Smearing bounds for a quantum plasma of three species

Point charges Z fill space on a rigid background of charge density −3/(4πr_s³), with Coulomb forces, in Hartree units. We bound the ground-state energy per particle, ε, at r_s = 0.1, 0.6, 4 and 15.

Species | Fixed share | Z | Mass | Statistics
A | 0.3 | 1 | 1 | Fermi, four flavours
B | 0.5 | 2 | 3 | Bose
C | 0.2 | 4 | 4 | Bose

Bounds are rounded outwards (lower ones down, upper ones up), and each species' trial energy is rounded up. Gaps come from the printed numbers.

Following Lieb and Narnhofer, smear each charge over a radius R, with a share Q(y) of it within yR. By Newton's theorem that lowers the repulsion, and with the self-energies Z²α/R added the electrostatic energy is positive. Here α = (1 + ∫₀¹Q²/y² dy)/2. The background costs ZβR²/(2r_s³) more, with β = ∫₀¹y² dQ. The best R = r_s∛(Zα/β) bounds the potential energy by −cZ^(5/3)/r_s, where c = (3/2)∛(α²β).

(a) The density ∝ (1 + 5y²)(1 − y²)/y² has Q = (3/4)y + y³ − (3/4)y⁵, so Q²/y² = 9/16 + (3/2)y² − (1/8)y⁴ − (3/2)y⁶ + (9/16)y⁸. Then 2α = 1 + 9/16 + 1/2 − 1/40 − 3/14 + 1/16 = 66/35, and β = 1/4 + 3/5 − 15/28 = 11/35. So ∛(α/β) = 1.442 and c ≤ 0.9807.

(b) The density ∝ y³(1 + y)(1 − y) has Q = 4y⁶ − 3y⁸, so Q²/y² = 16y¹⁰ − 24y¹² + 9y¹⁴. Then 2α = 1 + 16/11 − 24/13 + 3/5 = 864/715, and β = 3 − 12/5 = 3/5. So ∛(α/β) = 1.002 and c ≤ 0.9042.

(c) The density ∝ y(1 + 2y)(1 − y⁵) has Q = (45/61)y⁴ + (72/61)y⁵ − (20/61)y⁹ − (36/61)y¹⁰, so Q²/y² = (2025/3721)y⁶ + (6480/3721)y⁷ + (5184/3721)y⁸ − (1800/3721)y¹¹ − (6120/3721)y¹² − (5184/3721)y¹³ + (400/3721)y¹⁶ + (1440/3721)y¹⁷ + (1296/3721)y¹⁸. Then 2α = 1 + 2025/26047 + 810/3721 + 576/3721 − 150/3721 − 6120/48373 − 2592/26047 + 400/63257 + 80/3721 + 1296/70699 = 19218700/15624479, and β = 30/61 + 360/427 − 180/671 − 30/61 = 2700/4697. So ∛(α/β) = 1.023 and c ≤ 0.9020.

The uniform ball has α = β = 3/5 and c = 9/10, the best of these. Here ⟨Z^(5/3)⟩ = 0.3 + 0.5 × 3.1748 + 0.2 × 10.079 = 3.9032, which one radius for all would raise to ∛(⟨Z²⟩²⟨Z⟩) = ∛(5.5² × 2.1) = 3.9901. Ideal Fermi seas bound the kinetic energy by (0.3 × 0.19022)/r_s² = 0.057066/r_s². From above, fermions take the best of a Fermi sea, a polarized one and a polarized determinant of Gaussians on a bcc lattice while bosons take a Bogoliubov state or a bcc crystal of Gaussians. The species are either mixed but independent, or apart in neutral domains, and the table has each one's energy per particle.

r_s | 0.1 | 0.6 | 4 | 15
ε ≥, uniform balls of one radius | −30.21 | −5.827 | −0.8943 | −0.2392
ε ≥, (a) | −32.58 | −6.222 | −0.9535 | −0.2550
ε ≥, (b) | −29.59 | −5.724 | −0.8788 | −0.2351
ε ≥, (c) | −29.51 | −5.710 | −0.8767 | −0.2345
ε ≥, uniform balls with R ∝ ∛Z | −29.43 | −5.697 | −0.8747 | −0.2340
A mixed | 17.13 (sea) | 0.212 (sea) | −0.0460 (crystal) | −0.0214 (crystal)
B mixed | −7.78 (Bogoliubov) | −1.895 (crystal) | −0.4493 (crystal) | −0.1334 (crystal)
C mixed | −36.23 (crystal) | −8.917 (crystal) | −1.5207 (crystal) | −0.4204 (crystal)
ε ≤, mixed | −5.99 | −2.667 | −0.5425 | −0.1572
A apart | 65.98 (sea) | 1.328 (sea) | −0.0474 (sea) | −0.0340 (crystal)
B apart | −9.74 (Bogoliubov) | −2.138 (crystal) | −0.5579 (crystal) | −0.1685 (crystal)
C apart | −43.36 (crystal) | −11.821 (crystal) | −2.0698 (crystal) | −0.5762 (crystal)
ε ≤, apart | 6.26 | −3.034 | −0.7071 | −0.2096
best gap/(0.9⟨Z^(5/3)⟩/r_s) | 67% | 45% | 19% | 10%